A lower bound on the ³P energy of Ti¹⁶⁺ from three moments of the distance between electrons

In Ti¹⁶⁺, N = 6 electrons move around a fixed nucleus of charge Z = 22. In atomic units their nonrelativistic Hamiltonian is H = Σ h_i + Σ 1/r_ij, with h = −½∇² − Z/r and the second sum over the 15 pairs. We bound E, the lowest energy with total spin S = 1, orbital angular momentum L = 1 and even parity, in the continuum and not just in a basis set. H conserves those and the z components of S and L, so we fix them all. States and levels of H always mean those of this sector. Working is shown rounded, but the final bounds have been verified in interval arithmetic from the exact integrals. Bounds on E are rounded outwards, and the windows between them come from the printed numbers. Some other working uses unrounded values, so its last digits may not match, and a number printed as zero may only be small.

Shells and pairs
The levels of h are −Z²/2n², which is −242 for the K shell (1s) and −60.5 for the L shell (2s and 2p). Call everything orthogonal to them external, or X. There h ≥ −Z²/18 = −26.9. The lowest occupation of the shells is K²L⁴, with a one-electron energy of −(3/2)Z² = −726. It has two ³P terms, from the configurations A = 1s² 2s² 2p² and B = 1s² 2p⁴.

The mean of any function of r₁₂ in a pair state is a combination of the direct and exchange radial integrals F^k and G^k of its k-th Legendre component. For Z = 1 these are:
integral | r₁₂ | 1/r₁₂ | 1/r₁₂²
F⁰(1s,1s) | 35/16 | 5/8 | 2/3
F⁰(1s,2s) | 1007/162 | 17/81 | 0.09007
G⁰(1s,2s) | −896/19683 | 16/729 | 512/10935
F⁰(1s,2p) | 2549/486 | 59/243 | 0.08833
G¹(1s,2p) | −896/2187 | 112/2187 | 256/3645
F⁰(2s,2s) | 2167/256 | 77/512 | 4/105
F⁰(2s,2p) | 2001/256 | 83/512 | 17/420
G¹(2s,2p) | −837/256 | 45/512 | 3/56
F⁰(2p,2p) | 1815/256 | 93/512 | 11/210
F²(2p,2p) | −165/256 | 45/512 | 2/21

They scale as 1/Z, Z and Z². Here are the pair states at Z = 22, with the mean number of pairs that the ³P terms have in each.
pair | number in A | number in B | integrals | ⟨r₁₂⟩ | ⟨1/r₁₂⟩ | ⟨1/r₁₂²⟩
1s² ¹S | 1 | 1 | F⁰ | 0.09943 | 13.75 | 322.7
1s2s ¹S | 1 | 0 | F⁰ + G⁰ | 0.2805 | 5.100 | 66.25
1s2s ³S | 3 | 0 | F⁰ − G⁰ | 0.2846 | 4.134 | 20.93
1s2p ¹P° | 1 | 2 | F⁰ + (1/3)G¹ | 0.2322 | 5.717 | 54.08
1s2p ³P° | 3 | 6 | F⁰ − (1/3)G¹ | 0.2446 | 4.966 | 31.42
2s² ¹S | 1 | 0 | F⁰ | 0.3848 | 3.309 | 18.44
2s2p ¹P° | 1 | 0 | F⁰ + (1/3)G¹ | 0.3058 | 4.211 | 28.23
2s2p ³P° | 3 | 0 | F⁰ − (1/3)G¹ | 0.4048 | 2.922 | 10.95
2p² ¹S | 0 | 1/3 | F⁰ + (2/5)F² | 0.3105 | 4.770 | 43.79
2p² ³P | 1 | 4 | F⁰ − (1/5)F² | 0.3281 | 3.609 | 16.13
2p² ¹D | 0 | 5/3 | F⁰ + (1/25)F² | 0.3211 | 4.073 | 27.20
The pairs 2s² ¹S and 2p² ¹S have the same symmetry. The element between them, −G¹(2s,2p)/√3, is 0.08580 for r₁₂, −1.116 for 1/r₁₂ and −14.97 for 1/r₁₂². That is all that connects A and B, with a factor √3/3.

The upper bound
Summed over the pairs, the repulsion is 13.75 + 5.100 + 3·4.134 + 5.717 + 3·4.966 + 3.309 + 4.211 + 3·2.922 + 3.609 = 71.8 in A, likewise 77.8 in B, and −0.6 between them. The lower eigenvalue of that matrix is 71.7, so the hydrogenic state has the energy −654.3. With Z − q in place of Z in its orbitals, it has −(3/2)(Z² − q²) + 3.259(Z − q). That is least at q = 1.09, and gives E ≤ −656.0. Hydrogenic orbitals with the separate charges 21.7 for 1s, 20.4 for 2s and 19.4 for 2p, made orthogonal in order of n, give E ≤ −657.0 from A alone.

A first lower bound
Bazley's inequality says that 1/r₁₂ ≥ Π(Π r₁₂ Π)⁻¹Π for any projector Π on pair states. For each pair we may choose Π according to where the other electrons are, since that commutes with everything that acts on the pair. Take Π to project on the KK, KL or LL pair states, whichever makes the number of K electrons 2. The resulting Hamiltonian conserves the occupation of the shells. With two K electrons, each pair within the K and L shells keeps a repulsion of 1/⟨r₁₂⟩. The exception is 2s² ¹S with 2p² ¹S, whose 2 × 2 matrix has to be inverted. That gives them 2.770 and 3.432, with −0.7652 between them. All other pairs keep nothing.

In K²L⁴ the repulsion kept is 10.06 + 3.565 + 3·3.513 + 4.307 + 3·4.088 + 2.770 + 3.271 + 3·2.470 + 3.048 = 57.2 in A, likewise 61.7 in B, and −0.4 between them. The lower eigenvalue of that matrix is 57.2, which gives an energy of −668.8. In K²L³X, the K and L electrons must have spin 1/2 or 3/2. Of such terms, 1s² 2s² 2p with 1s² 2p³ ²P° keeps the least repulsion, 10.06 + 3.565 + 3·3.513 + (1/2)·4.307 + (3/2)·4.088 + 2.770 + (1/2)·3.271 + (3/2)·2.470 = 40.6 in 1s² 2s² 2p, likewise 44.4 in 1s² 2p³, and −0.6 between them. The lower eigenvalue of that matrix is 40.5. In the same way, each other occupation that occurs in the sector has a floor under its energy.
occupation | one-electron energy ≥ | lowest term | repulsion kept | floor
K²L³X | −692.4 | 1s² 2s² 2p with 1s² 2p³ ²P° | 40.5 | −651.9
K²L²X² | −658.8 | 1s² 2s² with 1s² 2p² ¹S | 26.8 | −632.0
KL⁵ | −544.5 | – | 0 | −544.5
KL⁴X | −510.9 | – | 0 | −510.9
KL³X² | −477.3 | – | 0 | −477.3
L⁶ | −363.0 | – | 0 | −363.0
L⁵X | −329.4 | – | 0 | −329.4
L⁴X² | −295.8 | – | 0 | −295.8
Of the remaining occupations that symmetry doesn't rule out, K²LX³ has the lowest floor, −608.1.
Every floor is higher, so E ≥ −668.9.

Spending the spare energy
The other occupations have energy to spare, and we can trade it for more repulsion in the lowest one. Write V = 1/r₁₂, W = Π(Π r₁₂ Π)⁻¹Π and Q = 1 − Π. Bazley's inequality loses Δ = ΠVΠ − W. For any operator Y, expanding (1 − r₁₂Y)†V(1 − r₁₂Y) ≥ 0 gives V ≥ Y + Y† − Y†r₁₂Y. With Y = (1 − τ)W + τVΠ, that is V ≥ ΠVΠ − (1 − τ)²Δ + τ(QVΠ + ΠVQ). The last term takes the pair out of Π, and we remove it by completing a square with any κ > 0:
V ≥ ΠVΠ − (1 − τ)²Δ − τ²σ²/κ − κQ, where σ² = ΠV²Π − (ΠVΠ)².
The best τ is Δκ/(Δκ + σ²), which recovers τΔ. In return, a pair that is outside Π now attracts with strength κ. We use this only where the other electrons' shells are those of K²L⁴ less a pair in Π, with its own κ and τ for KK, KL and LL pairs, and keep Bazley's inequality elsewhere.

For example, 1s2p ³P° has Δ = 4.966 − 1/0.2446 = 0.878 and σ² = 31.42 − 4.966² = 6.76. For small κ a class of pairs recovers about κΔ²/σ². Summed over the pairs:
pairs | Δ | σ² | Δ²/σ² in A
KK | 3.69 | 134 | 0.10
KL | 7.44 in A, 8.09 in B | 93.4 in A, 83.3 in B | 0.59
LL | 3.40 in A, 4.29 in B, −0.203 between | 27.1 in A, 36.7 in B, −3.44 between | 0.43

Each other occupation pays for every pair whose removal leaves the same shells as removing a pair from K²L⁴. Its spare energy, the height of its floor above −668.8, has to cover both that payment and the gain in the bound.
occupation | spare energy | payment
K²L³X | 16.9 | 2κ_KL + 3κ_LL
K²L²X² | 36.8 | κ_LL
KL⁵ | 124.3 | 5κ_KK + 10κ_KL
KL⁴X | 157.9 | κ_KK + 4κ_KL
KL³X² | 191.5 | κ_KL
L⁶ | 305.8 | 15κ_KK
L⁵X | 339.4 | 5κ_KK
L⁴X² | 373.0 | κ_KK

The occupation with the least to spare for each payment is K²L³X. A unit of its spare energy buys at first 0.59/2 = 0.30 from KL pairs or 0.43/3 = 0.14 from LL pairs. It pays nothing for KK pairs, so only the other occupations limit κ_KK. We optimize the prices in several forms, to two digits, and note which occupation has the least left over.
form | κ_KK | κ_KL | κ_LL | least left over | gain
all equal | 2.8 | 2.8 | 2.8 | K²L³X | 2.5
only KK pairs | 20 | 0 | 0 | L⁶ | 1.3
only KK and KL pairs | 10 | 6.7 | 0 | K²L³X | 3.4
only KK and LL pairs | 20 | 0 | 4.7 | K²L³X | 2.6
all free | 14 | 4.7 | 1.3 | K²L³X | 3.5

The proof
KK pairs: σ²/κ is 134/14 = 9.54, so take τ = 0.28 ≈ 3.69/(3.69 + 9.54). The loss is 0.72²·3.69 + 0.28²·9.54 = 2.66.
KL pairs: σ²/κ is 93.4/4.7 = 19.9, so take τ = 0.27 ≈ 7.44/(7.44 + 19.9). The loss is 0.73²·7.44 + 0.27²·19.9 = 5.41 in A, 5.60 in B.
LL pairs: σ²/κ is 27.1/1.3 = 20.8, so take τ = 0.14 ≈ 3.40/(3.40 + 20.8). The loss is 0.86²·3.40 + 0.14²·20.8 = 2.92 in A, 3.73 in B, −0.202 between.
So K²L⁴ keeps a repulsion of 60.8 in A, 65.8 in B and −0.4 between them, with the lower eigenvalue 60.7, for an energy of −665.3. After paying, the lowest other floors are −651.9 − 2·4.7 − 3·1.3 = −665.2 for K²L³X, −544.5 − 5·14 − 10·4.7 = −661.5 for KL⁵ and −632.0 − 1.3 = −633.3 for K²L²X².

Result
−665.3 ≤ E ≤ −657.0. The window of 8.3 is 12% of the hydrogenic state's repulsion, where Bazley's inequality alone left 11.9.